12 to 79 fermions held together by a power-law potential

N identical fermions move in the three-dimensional continuum at zero total momentum, with H = Σpᵢ²/2m + Σv(rᵢⱼ) over all pairs and v(r) = r³. Units are ħ = m = 1. They have four spin states. Bound the bottom E of the spectrum when these hold 3 + 3 + 3 + 3, 4 + 4 + 4 + 3, 8 + 8 + 8 + 7 or 20 + 20 + 20 + 19 particles.

Bounds are rounded outwards (lower ones down, upper ones up), with each boson energy in the summary rounded up. Gaps come from the printed numbers.

Pairs. At zero total momentum H is the sum over pairs of ap² + v with a = 2/N (Hall–Post), so an even pair is above that operator's lowest even level, and an odd pair above its lowest odd one. Even pairs outnumber odd ones by at most Σ(column − row) over the Young diagram whose columns are the spin populations.
Stars. H is also half the sum, over each choice of a central particle, of the others moving independently around it in ap² + v with a = 1/(N − 1) (Lévy-Leblond). They must fill its levels by Pauli's rule. Let Fₙ be the sum of the lowest n states; labels such as 1p count the levels within a partial wave. A spin state with n particles then contributes [(N − n)Fₙ + nFₙ₋₁]/2.
Upper bounds come from determinants of oscillator orbitals, the lowest being exp(−r²/2s), filled in the order x, y, z, xx, xy, xz, yy, …. With Q quanta, their internal kinetic energy is (Q + (3/2)(N − 1))/2s, and their potential energy is a sum of Talmi integrals Iₖ, the means of v in the densities r²ᵏ exp(−r²/2s). As v is convex in r², any tangent α + λr² lies below it, and that solvable problem bounds E from the same side (envelope theory).

N = 3 + 3 + 3 + 3. At a = 1/6 the even and odd levels are at least 1.177 and 2.113. The diagram gives 6, so at least 30 of the 66 pairs are odd, and E ≥ 36 × 1.177 + 30 × 2.113 ≥ 105.7. At a = 1/11 the lowest states are at or above 0.818 (1s) and 1.468 (1p ×3), so E ≥ 18 F₃ + 6 F₂ = 18 × 3.754 + 6 × 2.286 ≥ 81.2. The determinant has Q = 8 and ⟨H⟩ = 12.25/s + 30I₀ + 24I₁ + 12I₂. At s = 0.165, I₀, I₁, … ≈ 0.4278, 0.8556, 1.369, so ⟨H⟩ ≈ 74.24 + 49.80 and E ≤ 124.1. The tangent at r = 0.887 has α ≈ −0.3489 and λ ≈ 1.331, so E ≥ 66α + 24.5√(24λ) ≥ 115.4.

N = 4 + 4 + 4 + 3. At a = 2/15 the even and odd levels are at least 1.030 and 1.848. The diagram gives 0, so on average at least 52.5 of the 105 pairs are odd, and E ≥ 52.5 × 1.030 + 52.5 × 1.848 ≥ 151.0. At a = 1/14 the lowest states are at or above 0.708 (1s) and 1.270 (1p ×3), so E ≥ 16.5 F₄ + 12 F₃ + 1.5 F₂ = 16.5 × 4.518 + 12 × 3.248 + 1.5 × 1.978 ≥ 116.4. The determinant has Q = 11 and ⟨H⟩ = 16/s + (165/4)I₀ + 45I₁ + (75/4)I₂. At s = 0.15, I₀, I₁, … ≈ 0.3708, 0.7416, 1.187, so ⟨H⟩ ≈ 106.7 + 70.9 and E ≤ 177.6. The tangent at r = 0.859 has α ≈ −0.3169 and λ ≈ 1.288, so E ≥ 105α + 32√(30λ) ≥ 165.6.

N = 8 + 8 + 8 + 7. At a = 2/31 the even and odd levels are at least 0.666 and 1.195. The diagram gives −60, so on average at least 262.5 of the 465 pairs are odd, and E ≥ 202.5 × 0.666 + 262.5 × 1.195 ≥ 448.5. At a = 1/30 the lowest states are at or above 0.448 (1s), 0.804 (1p ×3) and 1.188 (1d ×5), so E ≥ 34.5 F₈ + 24 F₇ + 3.5 F₆ = 34.5 × 7.612 + 24 × 6.424 + 3.5 × 5.236 ≥ 435.1. The determinant has Q = 42 and ⟨H⟩ = 43.5/s + (3921/32)I₀ + (3035/16)I₁ + (307/8)I₂ + (1169/16)I₃ + (1323/32)I₄. At s = 0.107, I₀, I₁, … ≈ 0.223412, 0.446823, 0.714917, 1.02131, 1.36175, so ⟨H⟩ ≈ 406.54 + 270.49 and E ≤ 677.1. The tangent at r = 0.817 has α ≈ −0.27267 and λ ≈ 1.2255, so E ≥ 465α + 87√(62λ) ≥ 631.5.

N = 20 + 20 + 20 + 19. At a = 2/79 the even and odd levels are at least 0.3801 and 0.6821. The diagram gives −624, so on average at least 1852.5 of the 3081 pairs are odd, and E ≥ 1228.5 × 0.3801 + 1852.5 × 0.6821 ≥ 1730. At a = 1/78 the lowest states are at or above 0.2527 (1s), 0.4534 (1p ×3), 0.6700 (1d ×5), 0.6973 (2s), 0.8988 (1f ×7) and 0.9344 (2p ×3), so E ≥ 88.5 F₂₀ + 60 F₁₉ + 9.5 F₁₈ = 88.5 × 14.7550 + 60 × 13.8206 + 9.5 × 12.8862 ≥ 2257. The determinant has Q = 177 and ⟨H⟩ ≈ 147/s + 75474 s^(3/2). At s = 0.07, ⟨H⟩ ≈ 2100 + 1398 and E ≤ 3498. The tangent at r = 0.752 has α ≈ −0.2126 and λ ≈ 1.128, so E ≥ 3081α + 294√(158λ) ≥ 3269.

Summary. The first bound puts every pair in the even level. The gap is between the best lower bound and the upper one, relative to the trial state's kinetic energy.
N | no Pauli rule | parity | stars | envelope | upper bound | gap
3 + 3 + 3 + 3 | 77.6 | 105.7 | 81.2 | 115.4 | 124.1 | 12% (envelope)
4 + 4 + 4 + 3 | 108.1 | 151.0 | 116.4 | 165.6 | 177.6 | 11% (envelope)
8 + 8 + 8 + 7 | 309.6 | 448.5 | 435.1 | 631.5 | 677.1 | 11% (envelope)
20 + 20 + 20 + 19 | 1171 | 1730 | 2257 | 3269 | 3498 | 11% (envelope)
Subtracting the energy of a Gaussian state of as many bosons proves that antisymmetry costs at least 115.4 − 78.0 = 37.4 for N = 12, 165.6 − 108.6 = 57.0 for N = 15, 631.5 − 310.9 = 320.6 for N = 31 and 3269 − 1176 = 2093 for N = 79.